Bottom of the lowest band, from local energies, in a base-centred orthorhombic lattice with space group Cmcm

A particle in the infinite continuum has H = −∇² + V, where

V = 1.5 C₁ + 1.5 C₂
C₁ = cos x sin y sin z
C₂ = sin 2y sin z

The coordinates are the phases bᵢ·r of the conventional cell's reciprocal basis, so ∇² = ∂x² + 0.75∂y² + 1.25∂z², with energies in units of ħ²b₁²/2m. Reciprocal vectors G = (h, j, l) have integer entries with h + j even, and |G|² = h² + 0.75j² + 1.25l². Bound the least energy E₀, which is measured from V's mean.

Bounds are rounded outwards (lower ones down, upper ones up). Percentages come from the printed numbers.

Term by term V ≥ −(1.5×1 + 1.5×1) = −3, and subdividing the cell proves V ≥ v = −2.65. To improve on E₀ ≥ −2.65, write H = (∇ + ∇S)†·(∇ + ∇S) + ε, with S real and periodic. Here ε = V + ∇²S − |∇S|² is the local energy of exp(−S). The first term is nonnegative and annihilates exp(−S), so min ε ≤ E₀ ≤ max ε (Barta).

Build S from C₁ and C₂. Each symmetrized wave C below has −∇²C = tC, so its coefficient in ∇Cᵢ·∇Cⱼ is that in CᵢCⱼ times (tᵢ + tⱼ − t)/2.

wave | t | size at most
C₁ | 3 | 1
C₂ | 4.25 | 1
C₃ = cos x cos y | 1.75 | 1
C₄ = cos 2y | 3 | 1
C₅ = cos 2x | 4 | 1
C₆ = cos 2z | 5 | 1
C₇ = cos x cos y cos 2z | 6.75 | 1
C₈ = cos 2x cos 2y | 7 | 1
C₉ = cos x cos 3y | 7.75 | 1
C₁₀ = cos 2y cos 2z | 8 | 1
C₁₁ = cos 2x cos 2z | 9 | 1
C₁₂ = cos 2x cos 2y cos 2z | 12 | 1
C₁₃ = cos 4y | 12 | 1
C₁₄ = cos x cos 3y cos 2z | 12.75 | 1
C₁₅ = cos 4y cos 2z | 17 | 1

C₁² = 1/8 − (1/8) C₄ + (1/8) C₅ − (1/8) C₆ − (1/8) C₈ + (1/8) C₁₀ − (1/8) C₁₁ + (1/8) C₁₂, so |∇C₁|² = 3/8 − (3/16) C₄ + (1/8) C₅ − (1/16) C₆ + (1/16) C₈ − (1/8) C₁₀ + (3/16) C₁₁ − (3/8) C₁₂
C₁C₂ = (1/4) C₃ − (1/4) C₇ − (1/4) C₉ + (1/4) C₁₄, so ∇C₁·∇C₂ = (11/16) C₃ − (1/16) C₇ + (1/16) C₉ − (11/16) C₁₄
C₂² = 1/4 − (1/4) C₆ − (1/4) C₁₃ + (1/4) C₁₅, so |∇C₂|² = 17/16 − (7/16) C₆ + (7/16) C₁₃ − (17/16) C₁₅

For S = s₁C₁ + s₂C₂, ε has mean −0.375 s₁² − 1.0625 s₂², and its terms include C₁ times 1.5 − 3 s₁ and C₂ times 1.5 − 4.25 s₂.

The coefficients 0.5 and 6/17 would make ∇²S cancel V. Tuned for a term-by-term estimate, S = 0.5 C₁ + 0.35 C₂ gives
ε = −0.22390625 + 0.0125 C₂ − 0.240625 C₃ + 0.046875 C₄ − 0.03125 C₅ + 0.06921875 C₆ + 0.021875 C₇ − 0.015625 C₈ − 0.021875 C₉ + 0.03125 C₁₀ − 0.046875 C₁₁ + 0.09375 C₁₂ − 0.05359375 C₁₃ + 0.240625 C₁₄ + 0.13015625 C₁₅.
The waves add up to at most 1.0561 in size, so E₀ ≥ −1.281.

Tuned for the true minimum, S = 0.33 C₁ + 0.29 C₂ gives
ε = −0.13019375 + 0.51 C₁ + 0.2675 C₂ − 0.1315875 C₃ + 0.02041875 C₄ − 0.0136125 C₅ + 0.0436 C₆ + 0.0119625 C₇ − 0.00680625 C₈ − 0.0119625 C₉ + 0.0136125 C₁₀ − 0.02041875 C₁₁ + 0.0408375 C₁₂ − 0.03679375 C₁₃ + 0.1315875 C₁₄ + 0.08935625 C₁₅.
At (0, π/2, 3π/2), ε ≈ −0.762, and subdivision proves −0.776 ≤ ε ≤ 0.68 everywhere.

Since min ε is concave in S, it can be maximized numerically, and then proved by subdivision. The listed waves join S in order of their terms' sizes in the last ε above. The shortfall is measured from the upper end of −0.2409 ≤ E₀ ≤ −0.2408, which Ritz's method and a Schur complement give in 648 fully symmetric functions (the ground state is positive, so it has that symmetry).

waves in S | rounded coefficients of C₁, C₂ | E₀ ≥ | relative shortfall | time
C₁ and C₂ | 0.33, 0.30 | −0.774 | 221% | 54 ms
+ C₃, C₁₄ | 0.48, 0.31 | −0.545 | 126% | 0.2 s
+ C₆, C₁₂, C₁₅ | 0.51, 0.31 | −0.378 | 57% | 0.4 s
+ C₄, C₅, C₇, C₈, C₉, C₁₀, C₁₁, C₁₃ | 0.48, 0.34 | −0.324 | 35% | 0.7 s
+ 15 more from the previous row's ε | 0.51, 0.34 | −0.258 | 7.1% | 1.1 s

Add one wave to C₁ and C₂ and optimize again, for six of the 13 others. C₃ with a rounded coefficient of −0.14 gives E₀ ≥ −0.563 (removing 40% of the shortfall), C₆ with 0.020 gives −0.682 (17%), C₁₂ with 0.015 gives −0.660 (21%), C₁₃ with −0.010 gives −0.676 (18%), C₁₄ with 0.030 gives −0.553 (41%) and C₁₅ with 0.016 gives −0.623 (28%).

Second-order perturbation theory gives −1.5²×(1/8)/3 − 1.5²×(1/4)/4.25 ≈ −0.2261, which is provably too high, by about 6.1% of |E₀|.